A dilute three-dimensional Bose gas with four repulsive steps

Spinless bosons fill space, with ħ = mass = 1 and a pair potential v(r) that is 100 up to r = 0.1, 9 up to r = 0.4, 2.25 up to r = 0.8, 1 up to r = 1 and 0 beyond. We bound the ground-state energy per particle, e, in the thermodynamic limit, at the densities n = 0.00005, n = 0.000005, n = 10⁻¹⁰ and n = 2×10⁻¹⁹.

Bounds on e are rounded outwards (lower ones down, upper ones up), and the gaps between them come from the printed numbers. Each k² is rounded down.

Solve ∇²f = vf outwards, with sinh(κr)/r and cosh(κr)/r, κ = √v: κ = 10 gives f′/f = 3.130 at r = 0.1, κ = 3 gives f′/f = 1.195 at r = 0.4, κ = 1.5 gives f′/f = 0.6875 at r = 0.8 and κ = 1 gives f′/f = 0.5443 at r = 1. Matching 1 − a/r gives the scattering length a = 0.5443/1.5443 = 0.3525. Energies marked * are in units of the dilute limit, 2πna. The mean field would give e* ≤ 2.046.

Dyson's lemma. If −∇²f + vf = k²f has f > 0 and f′ ≥ 0 up to R, then integrating along rays in the other particles' Voronoi cells gives H ≥ k²X/2, where X counts the particles with a neighbour within R. The others form a packing, so their share is at most √2/(nR³) (Hales), and e ≥ k²(1 − share)/2.

From above, take such an f with f′(b) just above 0, scaled to 1 from b on. Its product over pairs has e = (n/2)∫g(v − ½∇²ln f) (Jackson–Feenberg). The bracket is nonnegative, and as f ≤ 1 the pair distribution obeys g ≤ f²/(1 − h)², with h = n∫(1 − f²). So e ≤ e₂/(1 − h)², where e₂ = (n/2)∫(f′² + vf²).

Quantity | n = 0.00005 | n = 0.000005 | n = 10⁻¹⁰ | n = 2×10⁻¹⁹
na³ | 2.19×10⁻⁶ | 2.19×10⁻⁷ | 4.38×10⁻¹² | 8.76×10⁻²¹
R | 38 | 85 | 3200 | 2.6×10⁶
k² | 0.0000195 | 0.00000173 | 3.22×10⁻¹¹ | 6.01×10⁻²⁰
packed share | 0.5155 | 0.461 | 0.4316 | 0.402
e* ≥ | 0.0426 | 0.0421 | 0.0413 | 0.0405
b | 15 | 30 | 1000 | 800000
h | 0.01008 | 0.00401 | 0.0000890 | 1.14×10⁻⁷
e₂* | 1.02889 | 1.0143 | 1.000422 | 1.0000
e* ≤ | 1.0500 | 1.0225 | 1.0007 | 1.0001

Cells (Lieb–Yngvason). In Neumann cells of side ℓ, keep a share η of the kinetic energy, with gap Δ = ηπ²/(2ℓ²), and turn the rest into UX, with U = (1 − η)k²/2. In the constant state |0⟩ of p particles, let q be the chance that a pair is within R, and q₀ ≤ 1 its value without walls. Then ⟨X⟩ ≥ x = p(q/q₀)(1 − (1 − q₀)^(p−1)), and counting pairs gives ⟨X²⟩/⟨X⟩ ≤ w = min(p, p(p − 1)q[2 + (p − 2)(4q₀ + (p − 3)q)]/x). Since X ≥ X|0⟩⟨0|X/⟨X⟩, the cell's energy Eₚ is at least the smaller root of E² − (Δ + Uw)E + ΔUx, and E₁ = 0. If Eₚ ≥ μp − c up to a p at which Eₚ ≥ μp, superadditivity extends that to all p, and e ≥ μ − c/(nℓ³). The tables show a few p, and their x, w and Eₚ* use unrounded inputs.

n = 0.00005: ℓ = 39, R = 13, k² = 0.000505 and η = 0.39 give Δ* = 11.4, U* = 1.39 and q = 0.1033. Take μ* = 0.3838.
p | 2 | 3 | 7 | 10
x | 0.2066 | 0.5718 | 2.966 | 5.199
w | 2.000 | 2.841 | 7.000 | 10.00
Eₚ* | 0.2351 | 0.6157 | 2.531 | 3.845
Eₚ* − μ*p | −0.5325 | −0.5357 | −0.1556 | 0.007
The worst of all p ≤ 10 is p = 3, so e* ≥ 0.3838 − 0.5357/2.96595, which certifies 0.203.

n = 0.000005: ℓ = 88, R = 26, k² = 0.0000616 and η = 0.31 give Δ* = 17.8, U* = 1.92 and q = 0.07562. Take μ* = 0.4913.
p | 2 | 3 | 8 | 13
x | 0.1512 | 0.4292 | 3.084 | 6.791
w | 2.000 | 2.571 | 8.000 | 13.00
Eₚ* | 0.2416 | 0.6647 | 3.564 | 6.388
Eₚ* − μ*p | −0.741 | −0.8092 | −0.3664 | 0.0011
The worst of all p ≤ 13 is p = 3, so e* ≥ 0.4913 − 0.8092/3.40736, which certifies 0.253.

n = 10⁻¹⁰: ℓ = 5000, R = 660, k² = 3.68×10⁻⁹ and η = 0.14 give Δ* = 125, U* = 7.14 and q = 0.008267. Take μ* = 1.124.
p | 2 | 6 | 12 | 25 | 37
x | 0.01653 | 0.2433 | 1.040 | 4.447 | 9.342
w | 2.000 | 2.297 | 3.283 | 7.884 | 15.54
Eₚ* | 0.1061 | 1.553 | 6.545 | 25.48 | 43.26
Eₚ* − μ*p | −2.1419 | −5.191 | −6.943 | −2.62 | 1.672
The worst of all p ≤ 37 is p = 12, so e* ≥ 1.124 − 6.943/12.5, which certifies 0.568.

n = 2×10⁻¹⁹: ℓ = 8.9×10⁶, R = 300000, k² = 3.91×10⁻¹⁷ and η = 0.026 give Δ* = 3660, U* = 43.0 and q = 0.0001544. Take μ* = 1.790.
p | 2 | 70 | 141 | 358 | 575
x | 0.0003088 | 0.7418 | 3.014 | 19.18 | 48.69
w | 2.000 | 2.762 | 5.108 | 22.37 | 55.45
Eₚ* | 0.01297 | 31.14 | 126.4 | 787.1 | 1809
Eₚ* − μ*p | −3.56703 | −94.16 | −125.99 | 146.28 | 779.75
The worst of all p ≤ 575 is p = 141, so e* ≥ 1.790 − 125.99/140.9938, which certifies 0.896.

Result | n = 0.00005 | n = 0.000005 | n = 10⁻¹⁰ | n = 2×10⁻¹⁹
e* ≥, cells reoptimized for Temple's Ux(Δ − Uw)/(Δ − Ux) | 0.175 | 0.227 | 0.555 | 0.895
best gap/upper bound | 81% | 75% | 43% | 10%